Second-order bounds on the occupation of 7π in GaI

GaI has a bond of 2.62 Å, with z pointing from Ga to I. Ĥ is the Coulomb Hamiltonian of 10 electrons (46 more are frozen) in 8 orbitals: 10σ² 11σ² 6π⁴ 12σ² of Hartree–Fock (RHF) in def2-TZVP (whose core potential replaces a further 28 electrons, not counted in the labels), and the span of their 3 most occupied MP2 natural virtuals. Its rounded integrals define a finite-basis problem, not the continuum one. Energies are in Eh, with totals counted from E(RHF) = −2219.981 Eh. The Fock levels are 10σ −0.863, 11σ −0.494, 6π −0.361, 12σ −0.329, 7π 0.211 and 13σ 0.266. Percentages are uncertified weights of vectors in excitations i → a of the RHF determinant (only the largest are listed).

ψ is the lowest of 328 ¹A₁ states (in C₂v), and A is the occupation of 7π, the number of electrons in that shell. Operators are projected on these states. Enclose ⟨A⟩ in ψ with a width quadratic in the error of the trial states φ: the normalized Møller–Plesset wavefunctions through a given order. A sharp floor under the second level may be used. Bounds are rounded outwards. Widths are taken from the printed bounds; other table entries, intermediate steps and diagnostics use unrounded values.

As exceptions, shares of the width and ratios quoted in the text come from the printed numbers. The bound s on the sine of φ's angle to ψ is rounded up.

The one-electron matrix of A has the rounded eigenvalues 0 (×6), 1 (×2). Filling the unrounded ones from either end with 5 pairs gives A₋ = 0 ≤ A ≤ A₊ = 4. The second ¹A₁ level (96% 6π → 7π), rounded down, is β = 0.286. A verified Cholesky factorization of Ĥ − β plus a rank-one term proves that only ψ lies below it (this step needs the whole matrix, and is not timed below). Let E and a be the means in φ, r = (Ĥ − E)φ, σ = ‖r‖ and f = (A − a)φ. By Temple and Eckart, the sine of φ's angle to ψ is at most s = σ/√(σ² + (β − E)²).

For x ⊥ φ, subtracting [Ĥ, |x⟩⟨φ| − |φ⟩⟨x|] from A leaves ⟨A⟩ unchanged since ψ is an eigenstate (the hypervirial theorem). In φ, the mean becomes a′ = a − 2⟨r, x⟩ and the spread ρ = ‖f − Kx‖, where K is Ĥ − E projected off φ. Splitting ψ along and across φ then puts ⟨A⟩ between a′ ∓ 2sρ + s²(A∓ − a′ ∓ 2σ‖x‖), and solving Kx ≈ f removes the term linear in s.

Order 3 has E = −0.0369 and σ = 0.006969, so s = 0.006969/√(0.006969² + 0.3229²) ≈ 0.0216. It has a = 0.04170, ‖f‖ = 0.2623 and ⟨r, f⟩ = −0.000308. On f, K has mean 0.99306 and root mean square 1.0201, so the best multiple is x = (0.99306/1.0201²) f = 0.954 f, with ρ = 0.2623×√(1 − (0.99306/1.0201)²) ≈ 0.0600. With x minimizing ρ among m vectors f, Kf, …:
m | ms | ρ | ‖x‖ | a′ | 2sρ | lower | upper
0 | – | 0.262 | 0 | 0.04170 | 0.0113 | 0.030 | 0.055
1 | 0.6 | 0.0600 | 0.250 | 0.04229 | 0.00259 | 0.0396 | 0.0468
2 | 3 | 0.0265 | 0.273 | 0.04253 | 0.00115 | 0.0413 | 0.0456
4 | 5 | 0.0103 | 0.285 | 0.04256 | 0.000446 | 0.0420 | 0.0449
8 | 7 | 0.00103 | 0.291 | 0.04261 | 4.46×10⁻⁵ | 0.0425 | 0.0446
16 | 10 | 4.84×10⁻⁶ | 0.291 | 0.04262 | 2.09×10⁻⁷ | 0.0425 | 0.0445

At m = 8 the bounds are 0.04261 − 4.46×10⁻⁵ − 0.000466×(0.043 + 0.0041) and 0.04261 + 4.46×10⁻⁵ + 0.000466×(3.957 + 0.0041). The two terms in ρ are then 4.2% of the width, against 90% at m = 0. The last x is 47% 6π² → 7π², 15% 11σ² → 7π² and 9.3% 12σ² → 7π², and its largest contributions to a′ − a are 0.00024 (11σ² → 7π²), 0.00015 (6π → 7π) and −0.00011 (6π² → 7π²).

Diagonalization gives 0.0426647, from which these errors are counted. Each row uses the first m within 15% of its best width, and the last column divides its width by 0.0427, the distance from RHF's 0 to the uncertified true 0.0427 (A₋ or A₊ marks a bound no better than that):
φ | dimension | σ | s | error of a | of the last a′ | width at m = 0 | m used | lower | upper | relative width
RHF | 1 | 0.201 | 0.576 | −0.043 | −0.043 | 1.4 | 0 | A₋ | 1.4 | 33
order 1 | 44 | 0.0615 | 0.189 | −0.013 | −0.0034 | 0.26 | 4 | 0.03 | 0.19 | 3.7
order 2 | 251 | 0.0196 | 0.0606 | −0.0045 | −0.00034 | 0.077 | 8 | 0.041 | 0.058 | 0.40
order 3 | 328 | 0.00697 | 0.0216 | −0.00097 | −4.9×10⁻⁵ | 0.025 | 8 | 0.0425 | 0.0446 | 0.049
order 4 | 328 | 0.00251 | 0.00776 | −0.00042 | −7.4×10⁻⁶ | 0.0085 | 8 | 0.04263 | 0.04291 | 0.0066
order 6 | 328 | 0.000392 | 0.00122 | −5.9×10⁻⁵ | −2.5×10⁻⁷ | 0.0014 | 16 | 0.0426644 | 0.0426704 | 0.00014

For RHF the commutator gains less than 15%. From order 1 to order 6, s falls 150-fold, the plain width 190-fold and the corrected one 27000-fold. The largest changes of occupation from RHF are 11σ −0.019, 6π −0.033, 12σ −0.018, 7π +0.043 and 13σ +0.028 (uncertified).

Changing Ga–I from 2.62 Å, with new orbitals, order 6 gives:
Ga–I | RHF | range | s | m | ρ | a′ | lower | upper
2.30 Å | 0 | [0, 4] | 0.0013 | 16 | 3.5×10⁻⁶ | 0.0463093 | 0.0463092 | 0.0463156
3.10 Å | 0 | [0, 4] | 0.0012 | 16 | 4.1×10⁻⁶ | 0.0377574 | 0.0377572 | 0.0377631
3.50 Å | 0 | [0, 4] | 0.0017 | 16 | 2.9×10⁻⁶ | 0.035210 | 0.035210 | 0.035221
4.20 Å | 0 | [0, 4] | 0.0029 | 16 | 2.1×10⁻⁶ | 0.032507 | 0.032506 | 0.032540

So ⟨A⟩ falls at each step from 2.30 Å to 4.20 Å.